The third gap of the optical superlattice −4 cos 6x − 2 cos 8x − 3 cos 10x

An atom on the infinite line has H = −d²/dx² + V with V = −4 cos 6x − 2 cos 8x − 3 cos 10x, of period π, in recoil units. Bound the gap between bands 3 and 4.

Bounds are rounded outwards (lower ones down, upper ones up). Percentages, and bounds on the gap for this V, come from the printed numbers.

V is even, so by Floquet theory gap n lies between the levels aₙ and bₙ that grow out of cos nx and sin nx. Here they are a₃ and b₃, of antiperiod π. Adding the amplitudes gives V ≥ v = −9.

a₃ is the second level among cos x, cos 3x, cos 5x, …, where
V cos x = −2 cos 5x − 3 cos 7x − 2.5 cos 9x − 1.5 cos 11x
V cos 3x = −2 cos 3x − cos 5x − 1.5 cos 7x − 2 cos 9x − cos 11x − 1.5 cos 13x
V cos 5x = −2 cos x − cos 3x − 1.5 cos 5x − 2 cos 11x − cos 13x − 1.5 cos 15x
Twice the mean of f(H − E)g, for f and g up to cos 5x, is the matrix

  [1 − E, 0, −2]
  [0, 7 − E, −1]
  [−2, −1, 23.5 − E]

At E = 6.95 its pivots in Gaussian elimination (exact in sign) are −5.95, 0.0500 and −2.78. As two are negative, min–max gives a₃ < 6.95. On the omitted waves H − E ≥ q² + v − E, where q ≥ 7 is the wave number. So the Schur complement is at least the matrix minus Σ uuᵀ/(q² + v − E), with u each wave's column of couplings. For the lower bound take E = 6.8:

omitted | u | denominator
cos 7x | (−3, −1.5, 0) | 49 − 9 − 6.8 = 33.2
cos 9x | (−2.5, −2, 0) | 81 − 9 − 6.8 = 65.2
cos 11x | (−1.5, −1, −2) | 121 − 9 − 6.8 = 105.2
cos 13x | (0, −1.5, −1) | 169 − 9 − 6.8 = 153.2
cos 15x | (0, 0, −1.5) | 225 − 9 − 6.8 = 209.2

The entries that change are
(1, 1): −5.8 − 9/33.2 − 6.25/65.2 − 2.25/105.2 ≈ −6.188331
(1, 2): 0 − 4.5/33.2 − 5/65.2 − 1.5/105.2 ≈ −0.226488
(1, 3): −2 − 3/105.2 ≈ −2.028517
(2, 2): 0.2 − 2.25/33.2 − 4/65.2 − 1/105.2 − 2.25/153.2 ≈ 0.046687
(2, 3): −1 − 2/105.2 − 1.5/153.2 ≈ −1.028803
(3, 3): 16.7 − 4/105.2 − 1/153.2 − 2.25/209.2 ≈ 16.644695

The pivots become −6.19, 0.0550 and 0.735. As only one is negative, a₃ ≥ 6.8.

b₃ is the second level among sin x, sin 3x, sin 5x, …, where
V sin x = 2 sin 5x − sin 7x + 0.5 sin 9x − 1.5 sin 11x
V sin 3x = 2 sin 3x + sin 5x + 1.5 sin 7x − 2 sin 9x − sin 11x − 1.5 sin 13x
V sin 5x = 2 sin x + sin 3x + 1.5 sin 5x − 2 sin 11x − sin 13x − 1.5 sin 15x
Up to sin 5x the matrix is

  [1 − E, 0, 2]
  [0, 11 − E, 1]
  [2, 1, 26.5 − E]

At E = 10.94 its pivots are −9.94, 0.0600 and −0.704. As two are negative, b₃ < 10.94. For the lower bound take E = 10.77:

omitted | u | denominator
sin 7x | (−1, 1.5, 0) | 49 − 9 − 10.77 = 29.23
sin 9x | (0.5, −2, 0) | 81 − 9 − 10.77 = 61.23
sin 11x | (−1.5, −1, −2) | 121 − 9 − 10.77 = 101.23
sin 13x | (0, −1.5, −1) | 169 − 9 − 10.77 = 149.23
sin 15x | (0, 0, −1.5) | 225 − 9 − 10.77 = 205.23

The entries that change are
(1, 1): −9.77 − 1/29.23 − 0.25/61.23 − 2.25/101.23 ≈ −9.83052
(1, 2): 0 + 1.5/29.23 + 1/61.23 − 1.5/101.23 ≈ 0.05283
(1, 3): 2 − 3/101.23 ≈ 1.97036
(2, 2): 0.23 − 2.25/29.23 − 4/61.23 − 1/101.23 − 2.25/149.23 ≈ 0.06274
(2, 3): 1 − 2/101.23 − 1.5/149.23 ≈ 0.97019
(3, 3): 15.73 − 4/101.23 − 1/149.23 − 2.25/205.23 ≈ 15.67282

The pivots become −9.83, 0.0630 and 0.805. As only one is negative, b₃ ≥ 10.77.

So 3.82 ≤ b₃ − a₃ ≤ 4.14. With other numbers of waves in each sector:

waves | a₃ | b₃ | uncertainty/gap | time
2 | [6.76, 7.01] | [10.65, 11.01] | 15% | 6 ms
3 | [6.80, 6.95] | [10.77, 10.94] | 8.0% | 5 ms
4 | [6.812, 6.895] | [10.792, 10.878] | 4.2% | 2 ms
5 | [6.818, 6.847] | [10.801, 10.821] | 1.2% | 2 ms
6 | [6.819, 6.837] | [10.801, 10.815] | 0.80% | 2 ms
7 | [6.82056, 6.82075] | [10.802443, 10.802486] | 0.0059% | 2 ms
8 | [6.820572, 6.820619] | [10.802444, 10.802460] | 0.0016% | 2 ms
9 | [6.820573, 6.820589] | [10.802444, 10.802460] | 0.00080% | 2 ms

The gap therefore lies in [3.981855, 3.981887].

Perturbatively, a₃ − b₃ is about twice the amplitude for scattering from wave number −3 to 3. Keeping only forward steps:
−3 → 3: −2
Twice that is about −4.00, which is 1.00 times the true value.

Changing one amplitude:

amplitude of cos 10x | a₃ − b₃
3 | [−3.98, −3.97]
0 | [−3.99, −3.98]
−1.5 | [−3.99, −3.98]
−3 | [−3.99, −3.98]
−6 | [−3.97, −3.96]
−9 | [−3.94, −3.93]